Choosing operators to bound the splitting between two spin states: 5 electrons in 5 orbitals of BeN at 2.95 Å

BeN, with its nuclei 2.95 Å apart along z. We keep 5 electrons in 5 localized ROHF/cc-pVDZ orbitals of the doublet, and freeze the other 6. Filled in the mean field: 1 = s(Be), 2 = px(N). Half filled: 3 = py(N). Empty: 4 = px(Be), 5 = pz(N).

Let a_p and b_p remove an up and a down electron from orbital p, and E_pq = a_p†a_q + b_p†b_q. Then H = Σ h_pq E_pq + ½ Σ (pq|rs) (E_pq E_rs − δ_qr E_ps) is defined by these rounded integrals, with h_pq = h_qp and (pq|rs) = (qp|rs) = (rs|pq). Any others are set to zero. That can drop small repulsion integrals, apart from their mean field, which we add to h. With that and the rounding, this H is only a model of the active space. Energies are in millihartree.
h11 = −1222, h22 = −2087, h33 = −2109, h44 = −1022, h55 = −2114, h15 = 170, h24 = 48
(11|11) = 340, (11|22) = 187, (11|33) = 187, (11|44) = 339, (11|55) = 200, (22|22) = 677, (22|33) = 619, (22|44) = 170, (22|55) = 625, (33|33) = 701, (33|44) = 168, (33|55) = 636, (44|44) = 365, (44|55) = 179, (55|55) = 715
(14|14) = 71, (15|15) = 17, (23|23) = 35, (24|24) = 2, (25|25) = 35, (35|35) = 36, (45|45) = 3
(11|15) = 25, (11|24) = 5, (22|15) = −67, (22|24) = −30, (33|15) = −69, (33|24) = −26, (44|15) = 30, (44|24) = 7, (55|15) = −78, (55|24) = −26
(12|14) = 4, (12|25) = −5, (13|35) = −5, (14|45) = 14, (15|24) = 5, (23|34) = −2, (25|45) = −2

Let E₁ be the lowest energy of this finite-basis H for 5 electrons with total spin 1/2 (sector 1), and E₂ that for 5 electrons with total spin 3/2 (sector 2), in the same orbitals. To bound E₂ − E₁ we need both energies from both sides. ⟨H⟩ is linear in the moments γ_pq = ⟨E_pq⟩ and Γ(pq|rs) = ⟨E_pq E_rs⟩ − δ_qr γ_ps, the spin-free one- and two-electron reduced density matrices (RDMs). As H is real, we can take the state to be real, with γ_pq = γ_qp and Γ(pq|rs) = Γ(rs|pq) = Γ(qp|sr). Minimizing ⟨H⟩ over all values of the moments that meet a chosen set of necessary conditions is a semidefinite program, and gives a lower bound (the variational 2-RDM method, or bootstrap).

Our operators are the excitations E_pq, the triplet excitations M_pq = √6 b_p†a_q, the singlet pairs S_pq = b_q a_p + b_p a_q, the triplet pairs T_pq = √6 a_q a_p, the hole pairs S† and T†, and c_p = √2 a_p and c†. The square roots only clear fractions. Averaging a state over all directions of its spin leaves γ and Γ unchanged, so we always do so, for trial states too. Then γ and Γ determine the averages of our operators' products. Normal ordering gives
⟨E_pq†E_rs⟩ = δ_pr γ_qs + Γ(qp|rs)
⟨S_pq†S_rs⟩ = Γ(pr|qs) + Γ(ps|qr)
⟨T_pq†T_rs⟩ = Γ(pr|qs) − Γ(ps|qr)
For holes, add 2δ_pq w_rs + 2δ_rs w_pq − δ_ps w_rq − δ_rq w_ps to each Γ(pq|rs), where w = δ − γ.

The N-representability conditions that we impose are:
- Sum rules, two for the number of electrons and one for the total spin: in sector 1, Σ γ_pp = 5, Σ_r Γ(pq|rr) = 4γ_pq and Σ Γ(pq|qp) = −4, and in sector 2, Σ γ_pp = 5, Σ_r Γ(pq|rr) = 4γ_pq and Σ Γ(pq|qp) = −10.
- Box bounds: 0 ≤ γ_pp ≤ 2, 0 ≤ Γ(pp|qq) ≤ 4, and any other γ is within ±1 and Γ within ±2.
- ⟨A†A⟩ ≥ 0 for each single operator A above.
- The square O†O has ⟨O†O⟩ ≥ 0 for every real combination O of the operators in a chosen basis, so that their moment matrix ⟨A†B⟩ is positive semidefinite. It has a block for each type of operator, and the constant 1 counts as type E. Complete blocks give the P (S, T), Q (S†, T†) and G (E, M) conditions.

This H is small enough to diagonalize, so we do that first. To make a trial state for each sector, we take the main kets of its exact lowest state, and optimize and round their amplitudes. Each trial state, which we don't normalize, gives an upper bound. In its kets, pq creates the singlet pair a_p†b_q† + a_q†b_p†, pp creates a_p†b_p†, and a lone p creates a_p†.
ψ₁ = 20|15 24 3⟩ − 7|11 24 3⟩ + 7|14 25 3⟩ + 7|15 23 4⟩ + 6|24 35 1⟩ − 3|11 23 4⟩ + 2|15 22 3⟩ − |34 55 2⟩
Its energy is U₁ ≈ −5450.880. The orbitals hold 1.08, 1.01, 1.00, 0.99 and 0.92 electrons.

ψ₂ = 100|11 2 3 5⟩ − 23|44 2 3 5⟩ − 6|55 1 2 3⟩ + 5|44 1 2 3⟩ − 2|22 3 4 5⟩
Its energy is U₂ ≈ −5526.934, and its correlation energy, counted from its first ket, is 17.9. The orbitals hold 1.89, 1.00, 1.00, 0.10 and 1.00 electrons, each rounded separately. We also solve each sector with complete blocks beforehand, and use those bounds and the exact energies to decide when to stop.

Each sector's gap is its U minus its lower bound, a gain is a rise of that bound, and the window on E₂ − E₁ is the sum of the two gaps. We use one basis for both sectors. We start with the operators that come nearest to annihilating ψ₁:
Block E: E14, E23, E25, E32, E35, E41, E52, E53
Block S: S14, S22, S23, S25, S33, S35, S44, S55
Block S†: S11†, S14†, S22†, S23†, S25†, S33†, S35†, S44†
The bounds are then −7505 and −7509.

At each step we look for single operators or groups of up to three that would rule out either sector's minimizer, and shortlist them by cheap estimates that use the trial states. We try each candidate by solving both sectors again, and keep the one that narrows the window most per operator. Those that we show or work through are picked afterwards: the winner, the best for each sector alone, and a sample that favours the better ones. We give each with the lowest eigenvalue that its block would have at each sector's minimizer. It can gain only where that is negative. Choices are made before rounding, and ties or very near ties are broken arbitrarily. Gains, losses and computed bounds follow from the rounded gaps, so a very small gain or loss shows as zero. Moments, matrix entries, weights and other diagnostics are each rounded from unrounded values, so they can disagree in the last digits, or show as zero when small. Numbers are computed in floating point unless they are called proved. Proved bounds are rounded outwards, and their differences come from the printed numbers. By the minimizer we mean the optimal moments, taken near their analytic centre if they aren't unique.

The dual solution is a certificate: it writes ⟨H⟩ as the bound plus nonnegative terms, such as weighted squares. A term's slack is its value in ψ, so the slacks add up to the gap and show where the bound, or ψ, falls short. In a tight certificate, an operator's square can therefore have a large weight only if the operator nearly annihilates ψ. A certificate's split into squares isn't unique, so squares that we quote in different places can come from different splits.

Step 1. The gaps are 2054 and 1982. We try 21 candidates, and show 8.
Sector 1. Terms with most slack, taking at most one from each block: 145(2 + Γ(15|44)) has 250; 135(2 + Γ(11|15)) has 227.
Sector 2. Terms with most slack: 145(2 + Γ(15|44)) has 287; 135(2 + Γ(11|15)) has 278.
Sector 2. The off-diagonal moments that lower the minimizer's energy most, relative to ψ₂, are Γ(15|55) = 2 (0.06 in ψ₂; coefficient −156 in ⟨H⟩, counting every term with this moment), Γ(15|33) = 2 (0.05 in ψ₂; coefficient −138 in ⟨H⟩) and Γ(15|22) = 2 (0.05 in ψ₂; coefficient −134 in ⟨H⟩).
The minimizer in sector 2 has Γ(12|25) = 2 (0.01 in ψ₂; coefficient −10 in ⟨H⟩), γ11 = 1, γ15 = 0.5, γ55 = 1, Γ(12|21) = 0.03 and Γ(25|52) = −1. For O = E25 − 0.8 E21,
⟨O†O⟩ = [γ55 + Γ(25|52)] + 0.64[γ11 + Γ(12|21)] − 1.6[γ15 + Γ(12|25)] = 0.00 + 0.66 − 4.00 = −3.34, against 0.52 in ψ₂.
add | eigenvalue in sector 1 | in sector 2 | gain in sector 1 | in sector 2
E21 | −3.2 | −3.6 | 51 | 53
M11, M51 | −3.5 | −3.5 | 160 | 155
M12, M14, M52 | −10 | −10 | 138 | 117
S12, S45 | −8.3 | −8.4 | 202 | 204
S13 | −3.5 | −3.4 | 39 | 39
S24 | −7.1 | −8.0 | 155 | 159
S45 | −5.2 | −5.2 | 127 | 127
S15† | −8.5 | −8.5 | 536 | 536
We keep S15†, which puts a singlet pair into s(Be) and pz(N).

Step 2. The gaps are 1518 and 1446. We try 20 candidates, and show 6.
Sector 1. Terms with most slack: 194(2 + Γ(15|44)) has 335; the square of T14 with weight 151 has 312.
The minimizer in sector 2 has Γ(24|44) = −2 (0.00 in ψ₂; coefficient 14 in ⟨H⟩), γ44 = 1 (0.10 in ψ₂), γ22 = 1.00, γ24 = 0.5, Γ(22|44) = 1.03, Γ(24|42) = −1.00 and Γ(44|44) = 0.00. For O = S24† + S44†,
⟨O†O⟩ = [2 − γ22 − γ44 + Γ(22|44) + Γ(24|42)] + [4 − 4γ44 + 2Γ(44|44)] + 2[2Γ(24|44) − 2γ24] = 0.03 + 0.00 − 10.00 = −9.97, against 4.7 in ψ₂.
add | eigenvalue 1 | eigenvalue 2 | gain 1 | gain 2
E34 | −3.2 | −3.2 | 18 | 18
M12, M14 | −6.1 | −5.8 | 64 | 48
S11 | −3.9 | −3.9 | 34 | 34
S24 | −7.1 | −8.0 | 153 | 157
S12† | −4.1 | −4.3 | 64 | 64
S24† | −7.2 | −8.1 | 167 | 171
We keep S24†, which puts a singlet pair into px(N) and px(Be).

Step 3. The gaps are 1351 and 1275. We try 22 candidates, and show 8.
Sector 2. Terms with most slack: the square of S44† − 0.2 S22† + 0.15 S24† − 0.15 S11† + … with weight 104 has 426; 194(2 + Γ(15|44)) has 384.
Sector 2. Off the diagonal, the energy is lowered most by Γ(15|55) = 2 (0.06 in ψ₂; coefficient −156 in ⟨H⟩), Γ(15|33) = 2 (0.05 in ψ₂; coefficient −138 in ⟨H⟩), Γ(15|22) = 1.16 (0.05 in ψ₂; coefficient −134 in ⟨H⟩) and Γ(15|44) = −2 (−0.02 in ψ₂; coefficient 60 in ⟨H⟩).
The minimizer in sector 2 has Γ(14|45) = −2 (0.01 in ψ₂; coefficient 28 in ⟨H⟩), Γ(15|44) = −2 (−0.02 in ψ₂; coefficient 60 in ⟨H⟩), Γ(11|44) = 0, Γ(14|41) = 0, Γ(44|55) = 0.97 and Γ(45|54) = −0.97. For O = S14 + S45,
⟨O†O⟩ = [Γ(11|44) + Γ(14|41)] + [Γ(44|55) + Γ(45|54)] + 2[Γ(14|45) + Γ(15|44)] = 0.00 + 0.00 − 8.00 = −8.00, against 0.03 in ψ₂.
add | eigenvalue 1 | eigenvalue 2 | gain 1 | gain 2
E45 | −2.9 | −2.9 | 19 | 19
M12, M14 | −7.6 | −6.8 | 82 | 69
M15, M44 | −4.7 | −4.7 | 66 | 66
M44, M51 | −4.7 | −4.7 | 66 | 66
S15 | −3.5 | −3.5 | 49 | 49
S45 | −5.6 | −5.7 | 128 | 128
S12†, S45† | −8.5 | −8.9 | 221 | 225
S45† | −5.8 | −5.8 | 131 | 131
We keep S45†, which puts a singlet pair into px(Be) and pz(N).

Step 4. The gaps are 1220 and 1144. We try 21 candidates, and show 6.
Sector 1. Slack in each block or other part of the certificate, leaving out any that rounds to zero: box bounds 738, single operators 453, E 1, S 6, S† 22.
The minimizer in sector 2 has Γ(15|44) = −2 (−0.02 in ψ₂; coefficient 60 in ⟨H⟩), Γ(11|44) = 0, Γ(14|41) = 0, Γ(14|45) = 1, Γ(44|55) = 0.98 and Γ(45|54) = −0.98. For O = S14 + S45,
⟨O†O⟩ = [Γ(11|44) + Γ(14|41)] + [Γ(44|55) + Γ(45|54)] + 2[Γ(14|45) + Γ(15|44)] = 0.00 + 0.00 − 2.00 = −2.00, against 0.03 in ψ₂.
add | eigenvalue 1 | eigenvalue 2 | gain 1 | gain 2
E12 | −1.4 | −1.9 | 16 | 16
E34 | −3.0 | −3.0 | 12 | 12
M51, M55 | −7.6 | −7.6 | 43 | 43
S15 | −3.5 | −3.5 | 37 | 37
S45 | −1.4 | −1.4 | 17 | 18
T14, T45 | −2.2 | −2.2 | 238 | 239
We keep T14 and T45. Since T45 takes an electron from the nearly empty px(Be), it nearly annihilates ψ₂, and its square averages to only 0.15 there. The new certificate in sector 2 has T45 in the square of T14 − 0.17 T45, with weight 258.

Step 5. The gaps are 982 and 905. We try 21 candidates, and show 8.
Sector 1. Terms with most slack: the square of T14 − 0.16 T45 with weight 259 has 517; 58(2 + Γ(11|24)) has 121.
Sector 2. Terms with most slack: the square of S44† − 0.15 S11† + 0.14 S24† − 0.12 S22† + … with weight 103 has 421; 58(2 + Γ(11|24)) has 116.
Sector 2. Off the diagonal, the energy is lowered most by γ15 = −1 (0.05 in ψ₂; coefficient 340 in ⟨H⟩), Γ(15|55) = 2 (0.06 in ψ₂; coefficient −156 in ⟨H⟩) and Γ(24|33) = 2 (0.00 in ψ₂; coefficient −52 in ⟨H⟩).
The minimizer in sector 2 has Γ(11|24) = −2 (0.00 in ψ₂; coefficient 10 in ⟨H⟩) and Γ(12|41) = −2 (0.00 in ψ₂; coefficient 8 in ⟨H⟩). For A = S12† and B = S14†,
⟨A†A⟩ = 2 − γ11 − γ22 + Γ(11|22) + Γ(12|21) = 0.01
⟨A†B⟩ = −γ24 + Γ(11|24) + Γ(12|41) = −5, ⟨B†B⟩ = 2 − γ11 − γ44 + Γ(11|44) + Γ(14|41) = 0.03
So O = A + B has ⟨O†O⟩ = −10, against less than 0.1 in ψ₂.
add | eigenvalue 1 | eigenvalue 2 | gain 1 | gain 2
E11, E15, E24 | −2.6 | −2.8 | 106 | 115
E21 | −1.5 | −1.9 | 12 | 13
E34 | −2.5 | −3.0 | 12 | 12
M21, M41 | −4.1 | −3.6 | 29 | 28
S24 | −4.2 | −4.2 | 49 | 48
S12† | −5.0 | −5.5 | 104 | 106
S34† | −2.6 | −3.0 | 12 | 12
S55† | −6.8 | −7.2 | 96 | 96
We keep S12†, which puts a singlet pair into s(Be) and px(N).

Step 6. The gaps are 878 and 799. We try 20 candidates, and show 7.
The minimizer in sector 2 has Γ(25|45) = 2 (0.00 in ψ₂; coefficient −4 in ⟨H⟩), γ22 = 1.01, γ55 = 1.01, Γ(25|52) = −0.72 and Γ(45|54) = −1.00. For O = E45 − 0.9 E52,
⟨O†O⟩ = [γ55 + Γ(45|54)] + 0.81[γ22 + Γ(25|52)] − 1.8Γ(25|45) = 0.01 + 0.23 − 3.60 = −3.36, against 1.0 in ψ₂.
add | eigenvalue 1 | eigenvalue 2 | gain 1 | gain 2
E12 | −1.0 | −1.1 | 16 | 14
E45 | −2.2 | −2.2 | 20 | 25
E54 | −2.0 | −1.9 | 8 | 9
S34† | −4.0 | −4.0 | 15 | 16
S55† | −6.8 | −7.6 | 95 | 95
T12 | −4.3 | −3.9 | 88 | 86
T25 | −3.3 | −3.3 | 20 | 20
We keep S55†, which puts a singlet pair into pz(N). The new certificate in sector 1 has S55† in the square of S44† − 0.9 S55† − 0.38 S33† − 0.2 S11† + …, with weight 24, and its cross terms with S55† supply all of the coefficient 17 of Γ(15|15) in ⟨H⟩.

Step 7. The gaps are 783 and 704. We try 21 candidates, and show 9.
Sector 1. Slack by part: box bounds 226, single operators 6, S† 30, T 521.
Sector 1. Off the diagonal, the energy is lowered most by γ15 = −1 (−0.27 in ψ₁; coefficient 340 in ⟨H⟩), Γ(15|33) = 0.93 (−0.27 in ψ₁; coefficient −138 in ⟨H⟩) and Γ(24|33) = 2 (0.09 in ψ₁; coefficient −52 in ⟨H⟩).
The minimizer in sector 2 has Γ(15|44) = −0.78 (−0.02 in ψ₂; coefficient 60 in ⟨H⟩), Γ(14|45) = −0.29 (0.01 in ψ₂; coefficient 28 in ⟨H⟩), Γ(45|54) = −1 (−0.05 in ψ₂; coefficient 3 in ⟨H⟩), Γ(11|44) = 0.04, Γ(14|41) = −0.04 and Γ(44|55) = 2. For O = S14 + 0.6 S45,
⟨O†O⟩ = [Γ(11|44) + Γ(14|41)] + 0.36[Γ(44|55) + Γ(45|54)] + 1.2[Γ(14|45) + Γ(15|44)] = 0.00 + 0.36 − 1.28 = −0.92, against 0.007 in ψ₂.
add | eigenvalue 1 | eigenvalue 2 | gain 1 | gain 2
E11, E15, E24 | −2.6 | −3.4 | 63 | 68
E21, E45 | −2.6 | −2.6 | 80 | 83
E31 | −0.66 | −0.69 | 2 | 2
E43 | −1.9 | −1.9 | 8 | 8
E45 | −1.0 | −0.94 | 12 | 15
S15 | −1.1 | −1.7 | 9 | 10
S45 | −0.70 | −0.70 | 54 | 54
T12 | −4.5 | −4.5 | 88 | 87
T12, T25 | −7.3 | −7.3 | 120 | 116
We keep T12, which takes a triplet pair from s(Be) and px(N).

Step 8. The gaps are 695 and 617. We try 20 candidates, and show 6.
Sector 2. Slack by part: box bounds 165, single operators 5, S 9, S† 436, T 2.
Sector 2. Terms with most slack: the square of S44† − 0.2 S55† − 0.15 S11† + 0.14 S24† + … with weight 105 has 430.
The minimizer in sector 2 has Γ(23|34) = 2 (0.00 in ψ₂; coefficient −4 in ⟨H⟩), γ24 = 1 (0.00 in ψ₂; coefficient 96 in ⟨H⟩), γ22 = 1, γ44 = 1, Γ(23|32) = −1 and Γ(34|43) = −1. For O = E32 − E34,
⟨O†O⟩ = [γ22 + Γ(23|32)] + [γ44 + Γ(34|43)] − 2[γ24 + Γ(23|34)] = 0.00 + 0.00 − 6.00 = −6.00, against 0.04 in ψ₂.
add | eigenvalue 1 | eigenvalue 2 | gain 1 | gain 2
E11, E15 | −0.84 | −1.2 | 26 | 27
E13 | −1.5 | −1.6 | 8 | 8
E34 | −2.8 | −3.0 | 12 | 12
E54 | −2.7 | −2.6 | 11 | 11
S15 | −1.1 | −1.6 | 9 | 8
S45 | −1.3 | −1.3 | 72 | 72
We keep S45, which takes a singlet pair from px(Be) and pz(N). The new certificate in sector 2 has S45 in the square of S14 − 0.23 S25 + 0.21 S45, with weight 176, and its cross terms with S45 supply −17 of the coefficient −52 of Γ(24|55) in ⟨H⟩.

Step 9. The gaps are 623 and 545. We try 19 candidates, and show 7.
The minimizer in sector 1 has Γ(15|42) = −2 (−0.05 in ψ₁; coefficient 10 in ⟨H⟩), Γ(12|45) = 1.97 (0.02 in ψ₁; coefficient 0 in ⟨H⟩), Γ(11|44) = 0.06 (1.07 in ψ₁), Γ(14|41) = −0.02, Γ(22|55) = 1.01 and Γ(25|52) = −0.95. For O = T14 − 0.8 T25,
⟨O†O⟩ = [Γ(11|44) − Γ(14|41)] + 0.64[Γ(22|55) − Γ(25|52)] − 1.6[Γ(12|45) − Γ(15|42)] = 0.08 + 1.25 − 6.35 = −5.02, against 3.1 in ψ₁.
add | eigenvalue 1 | eigenvalue 2 | gain 1 | gain 2
E31 | −1.2 | −1.3 | 5 | 7
M33, M42, M51 | −7.9 | −7.2 | 42 | 34
S13 | −3.3 | −3.7 | 34 | 35
S34 | −3.8 | −3.6 | 16 | 16
T25 | −5.4 | −5.1 | 38 | 36
S13† | −3.6 | −4.0 | 37 | 37
S34† | −3.3 | −3.2 | 13 | 14
We keep T25, which takes a triplet pair from px(N) and pz(N).

Step 10. The gaps are 585 and 509. We try 20 candidates, and show 9.
Sector 1. Slack by part: box bounds 30, single operators 45, S 1, S† 27, T 482.
The minimizer in sector 2 has Γ(13|35) = 2 (0.01 in ψ₂; coefficient −10 in ⟨H⟩) and Γ(15|33) = 0.89 (0.05 in ψ₂; coefficient −138 in ⟨H⟩). For A = S13† and B = S35†,
⟨A†A⟩ = 2 − γ11 − γ33 + Γ(11|33) + Γ(13|31) = 0
⟨A†B⟩ = −γ15 + Γ(13|35) + Γ(15|33) = 3.13, ⟨B†B⟩ = 2 − γ33 − γ55 + Γ(33|55) + Γ(35|53) = 0.03
So O = A − B has ⟨O†O⟩ = −6.2, against 0.03 in ψ₂.
add | eigenvalue 1 | eigenvalue 2 | gain 1 | gain 2
E12 | −1.6 | −1.7 | 10 | 11
E33, E44, E55 | −1.7 | −1.8 | 26 | 26
E43 | −1.9 | −2.0 | 8 | 8
E45 | −0.22 | −0.27 | 0 | 0
E54 | −1.2 | −1.2 | 2 | 2
M15, M24, M33 | −5.1 | −4.9 | 26 | 23
S13 | −2.0 | −2.9 | 24 | 26
S34 | −3.0 | −2.9 | 10 | 10
S13† | −2.2 | −3.1 | 26 | 28
We keep S13†, which puts a singlet pair into s(Be) and py(N). The new certificate in sector 2 has S13† in the square of S35† − 0.18 S13†, with weight 28, and its cross terms with S13† supply all of the coefficient −10 of Γ(13|35) in ⟨H⟩.

Step 11. The gaps are 559 and 481. We try 18 candidates, and show 5.
Sector 1. Terms with most slack: the square of T14 − 0.18 T45 + 0.06 T12 + … with weight 221 has 446.
The minimizer in sector 2 has Γ(23|34) = 2 (0.00 in ψ₂; coefficient −4 in ⟨H⟩), γ24 = 1 (0.00 in ψ₂; coefficient 96 in ⟨H⟩), γ22 = 1, γ44 = 1, Γ(23|32) = −1 and Γ(34|43) = −1. For O = E32 − E34,
⟨O†O⟩ = [γ22 + Γ(23|32)] + [γ44 + Γ(34|43)] − 2[γ24 + Γ(23|34)] = 0.00 + 0.00 − 6.00 = −6.00, against 0.04 in ψ₂.
add | eigenvalue 1 | eigenvalue 2 | gain 1 | gain 2
E34 | −3.0 | −3.0 | 12 | 12
E43 | −2.0 | −2.0 | 8 | 8
M23, M43 | −4.4 | −4.4 | 4 | 5
S13 | −0.0052 | −0.015 | 0 | 1
S34 | −3.8 | −3.8 | 11 | 11
We keep E34, which moves an electron from px(Be) to py(N).

Step 12. The gaps are 547 and 469. We try 16 candidates, and show 6.
Sector 1. Off the diagonal, the energy is lowered most by Γ(24|33) = 2 (0.09 in ψ₁; coefficient −52 in ⟨H⟩), Γ(22|24) = 1.07 (0.09 in ψ₁; coefficient −60 in ⟨H⟩) and Γ(15|33) = 0.00 (−0.27 in ψ₁; coefficient −138 in ⟨H⟩).
The minimizer in sector 2 has Γ(22|24) = 0.96 (0.00 in ψ₂; coefficient −60 in ⟨H⟩), Γ(22|22) = 0, Γ(22|44) = 0.60 and Γ(24|42) = −0.51. For O = S22 − S24,
⟨O†O⟩ = 2Γ(22|22) + [Γ(22|44) + Γ(24|42)] − 4Γ(22|24) = 0.00 + 0.09 − 3.84 = −3.75, against 0.04 in ψ₂.
add | eigenvalue 1 | eigenvalue 2 | gain 1 | gain 2
E21 | −0.18 | −0.24 | 0 | 1
E42, E44, E55 | −1.8 | −2.1 | 8 | 10
E43 | −1.0 | −1.0 | 1 | 2
E45 | −0.78 | −0.82 | 1 | 1
E54 | −1.8 | −1.8 | 3 | 3
S24 | −2.3 | −2.7 | 8 | 8
We keep S24, which takes a singlet pair from px(N) and px(Be).

Step 13. The gaps are 539 and 461. We try 19 candidates, and show 7.
The minimizer in sector 1 has Γ(44|55) = 1.90 (0.91 in ψ₁), Γ(11|44) = 0.07 (1.07 in ψ₁), γ11 = 1.04, γ44 = 0.99, γ55 = 0.95, Γ(11|11) = 0.15, Γ(11|55) = 0.91, Γ(44|44) = 0.00 and Γ(55|55) = 0.00. For O = E55 − 0.9 E44 − 0.4 E11,
⟨O†O⟩ = [γ55 + Γ(55|55)] + 0.81[γ44 + Γ(44|44)] + 0.16[γ11 + Γ(11|11)] − 1.8Γ(44|55) − 0.8Γ(11|55) + 0.72Γ(11|44) = 0.95 + 0.80 + 0.19 − 3.42 − 0.73 + 0.05 = −2.16, against 0.33 in ψ₁.
add | eigenvalue 1 | eigenvalue 2 | gain 1 | gain 2
E11, E44, E55 | −1.1 | −1.1 | 26 | 28
E12 | −0.18 | −0.81 | 0 | 0
E13 | 0 | −0.064 | 0 | 0
E21 | −0.13 | −0.70 | 0 | 0
E33, E44 | −0.33 | −0.74 | 0 | 0
E33, E44, E55 | −1.3 | −1.6 | 13 | 13
E45 | −0.86 | −0.74 | 0 | 0
We keep E11, E44 and E55. The sum E11 + E44 counts the electrons in s(Be) and px(Be) together, and that number fluctuates much less than its parts: its variance is 0.0061 in ψ₂, against 0.20 for E11 alone. The new certificate in sector 2 has E11 in the square of E55 − 0.81 E44 − 0.7 E11, with weight 19.

Step 14. The gaps are 513 and 433. We try 22 candidates, and show 8.
Sector 2. Slack by part: single operators 10, E 4, S 8, S† 404, T 7.
Sector 2. Terms with most slack: the square of S44† + 0.18 S24† − 0.14 S11† − 0.05 S55† + … with weight 99 has 403.
The minimizer in sector 2 has γ44 = 1.00 (0.10 in ψ₂), Γ(11|11) = 0.16 (1.89 in ψ₂), γ11 = 1.02, Γ(11|44) = 0.05 and Γ(44|44) = 0.00. For O = E44 + 0.9 E11 − 1.4,
⟨O†O⟩ = [γ44 + Γ(44|44)] + 0.81[γ11 + Γ(11|11)] + 1.96 + 1.8Γ(11|44) − 2.8γ44 − 2.52γ11 = 1.00 + 0.96 + 1.96 + 0.09 − 2.80 − 2.57 = −1.36, against 0.18 in ψ₂.
add | eigenvalue 1 | eigenvalue 2 | gain 1 | gain 2
1 | −0.38 | −0.38 | 266 | 272
E13 | −0.20 | −0.74 | 0 | 2
E15 | −0.22 | −0.21 | 15 | 16
E22 | −1.1 | −1.1 | 37 | 53
E33 | −1.1 | −1.1 | 53 | 67
E51 | −0.16 | −0.17 | 8 | 11
E54 | −0.39 | −0.37 | 1 | 1
M33, M51, M55 | −0.82 | −0.94 | 2 | 2
We keep the constant.

Step 15. The gaps are 247.2 and 161.2. We try 21 candidates, and show 10.
Sector 1. Slack by part: single operators 14, E 21, S 13, S† 50, T 149.
Sector 1. Terms with most slack: the square of T14 − 0.57 T45 + 0.2 T12 − 0.04 T25 with weight 69 has 145; the square of S11† + 0.64 S15† + 0.22 S44† + 0.11 S55† + … with weight 67 has 32.
The minimizer in sector 2 has Γ(44|55) = 1.21 (0.10 in ψ₂), Γ(15|44) = −0.83 (−0.02 in ψ₂; coefficient 60 in ⟨H⟩), γ44 = 0.99, γ55 = 1.01, Γ(15|51) = 0.73, Γ(15|55) = 0.34, Γ(44|44) = 0.31 and Γ(55|55) = 0.15. For O = E44 − 0.9 E55 + 0.6 E15,
⟨O†O⟩ = [γ44 + Γ(44|44)] + 0.81[γ55 + Γ(55|55)] + 0.36[γ55 + Γ(15|51)] − 1.8Γ(44|55) + 1.2Γ(15|44) − 1.08Γ(15|55) = 1.30 + 0.94 + 0.63 − 2.18 − 1.00 − 0.37 = −0.68, against 0.78 in ψ₂.
add | eigenvalue 1 | eigenvalue 2 | gain 1 | gain 2
E13 | −0.38 | −1.4 | 0.1 | 2.9
E15 | −0.38 | −0.41 | 107.0 | 109.6
E15, E24, E33 | −1.4 | −1.4 | 164.0 | 150.4
E24 | −0.23 | −0.38 | 45.4 | 36.7
E31 | −0.36 | −1.4 | 0.1 | 2.7
E33, E51 | −0.91 | −1.1 | 58.3 | 74.5
E45 | −0.48 | −0.91 | 1.8 | 4.3
S11 | −0.084 | −0.061 | 0.2 | 0.2
S34† | −1.0 | −0.27 | 1.0 | 0.1
T15†, T24† | −1.9 | −1.7 | 2.6 | 2.4
We keep E15, which moves an electron from pz(N) to s(Be). The new certificate in sector 2 has E15 in the square of E44 + 0.84 E11 + 0.25 E15 − 1.66 + …, with weight 249.

Step 16. The gaps are 140.2 and 51.6. We try 22 candidates, and show 6.
The minimizer in sector 2 has Γ(15|33) = −0.41 (0.05 in ψ₂; coefficient −138 in ⟨H⟩) and Γ(11|11) = 0.82 (1.89 in ψ₂). For A = E33, B = E15 and C = E11,
⟨A†A⟩ = γ33 + Γ(33|33) = 1
⟨A†B⟩ = Γ(15|33) = −0.41, ⟨B†B⟩ = γ55 + Γ(15|51) = 0.62
⟨A†C⟩ = Γ(11|33) = 1.45, ⟨B†C⟩ = γ15 + Γ(11|15) = 0.67, ⟨C†C⟩ = γ11 + Γ(11|11) = 2.21
So O = A + 0.9B − 0.8C has ⟨O†O⟩ = −1.1, against 0.37 in ψ₂.
add | eigenvalue 1 | eigenvalue 2 | gain 1 | gain 2
E13 | −0.60 | −0.74 | 0.1 | 0.4
E22 | −0.14 | −0.42 | 4.2 | 2.8
E24 | −0.59 | −0.40 | 54.7 | 36.3
E24, E33 | −1.3 | −1.6 | 57.0 | 40.8
E33 | −0.33 | −0.51 | 4.2 | 2.8
S34† | −0.75 | −1.0 | 4.5 | 5.9
We keep E24, which moves an electron from px(Be) to px(N).

Step 17. The gaps are 85.5 and 15.29. We try 23 candidates, and show 8.
Sector 1. Slack by part: single operators 27, E 6, S 2, S† 16, T 35.
Sector 1. Terms with most slack: the square of T14 − 0.42 T45 + 0.07 T25 + 0.05 T12 with weight 15 has 30; the square of T15† with weight 15 has 9.
The minimizer in sector 1 has Γ(11|55) = 1.51 (0.91 in ψ₁) and Γ(11|44) = 0.03 (1.07 in ψ₁). For A = E55, B = E11, C = E44 and D = E51,
⟨A†A⟩ = γ55 + Γ(55|55) = 1.00
⟨A†B⟩ = Γ(11|55) = 1.51, ⟨B†B⟩ = γ11 + Γ(11|11) = 3.14
⟨A†C⟩ = Γ(44|55) = 0.35, ⟨B†C⟩ = Γ(11|44) = 0.03, ⟨C†C⟩ = γ44 + Γ(44|44) = 0.61
⟨A†D⟩ = γ15 + Γ(15|55) = 0.56, ⟨B†D⟩ = Γ(11|15) = 0.10, ⟨C†D⟩ = Γ(15|44) = −0.08, ⟨D†D⟩ = γ11 + Γ(15|51) = 1.37
So O = A − 0.5B − 0.5C − 0.4D has ⟨O†O⟩ = −0.13, against 0.37 in ψ₁.
add | eigenvalue 1 | eigenvalue 2 | gain 1 | gain 2
E12 | −0.48 | −1.2 | 1.0 | 4.42
E21 | −0.61 | −0.93 | 2.0 | 4.82
E22, E33 | −0.78 | −1.6 | 2.3 | 4.54
E22, E51 | −0.64 | −1.3 | 11.2 | 8.94
E51 | −0.21 | −0.081 | 9.5 | 4.63
E54 | −0.035 | −0.037 | 0.1 | 0.46
S11 | −0.28 | −0.15 | 0.8 | 1.76
S34 | −0.069 | −0.0030 | 0.1 | 0.01
We keep E51, which moves an electron from s(Be) to pz(N).

With 20 operators added, the gaps are 76.0 and 10.66. We stop here to keep the program small. Complete blocks would leave 38.4 and 0.546.

The sum-of-squares certificate for the conditions that we chose, rounded to rational numbers and verified in exact arithmetic, proves E₁ ≥ −5527.0. These are some of its main squares:
weight | operator | slack
290 | E44 + 0.89 E11 + 0.19 E15 − 1.78 + … | 5
56 | S14 + 0.28 S45 + 0.2 S25 | 0.3
25 | S35† − 0.2 S13† | 0.3
8.0 | S55† − 0.64 S15† + 0.17 S24† − 0.11 S44† | 1
To see why E44 and the constant go together, note that E44|15 24 3⟩ = |15 24 3⟩. So this ket of ψ₁ is annihilated by E44 − 1. Its square averages to 0.009 in ψ₁, against 1.0 for E44 alone.
Note that S14|11 24 3⟩ = S45|15 24 3⟩. These kets have amplitudes −7 and 20 in ψ₁, so they cancel in S14 + 0.35 S45. Its square averages to 0.014 in ψ₁, against 0.086 for S14 alone.
Note that S35†|11 24 3⟩ = −S13†|15 24 3⟩. These kets have amplitudes −7 and 20 in ψ₁, so they cancel in S35† − 0.35 S13†. Its square averages to 0.017 in ψ₁, against 0.090 for S35† alone.

The sum-of-squares certificate for the conditions that we chose, rounded to rational numbers and verified in exact arithmetic, proves E₂ ≥ −5537.60. These are some of its main squares:
weight | operator | slack
310 | E44 + 0.84 E11 + 0.13 E15 − 1.7 + … | 1.5
43 | E14 + 0.24 E41 + … | 0.1
40 | S11† + 0.5 S15† + 0.32 S44† + 0.07 S55† + … | 1.2
21 | T14 − 0.48 T45 + 0.05 T12 + … | 0.4
The sum E11 + E44 counts the electrons in s(Be) and px(Be) together, and that number fluctuates much less than its parts: its variance is 0.0061 in ψ₂, against 0.20 for E44 alone.

With the trial states, we have proved −5527.0 ≤ E₁ ≤ −5450.8 and −5537.6 ≤ E₂ ≤ −5526.9, and so −86.8 ≤ E₂ − E₁ ≤ 0.1. That doesn't decide which is lower. This holds for this rounded H, and is not a bound for the real molecule. Our earlier diagonalization gave E₂ − E₁ ≈ −71.6.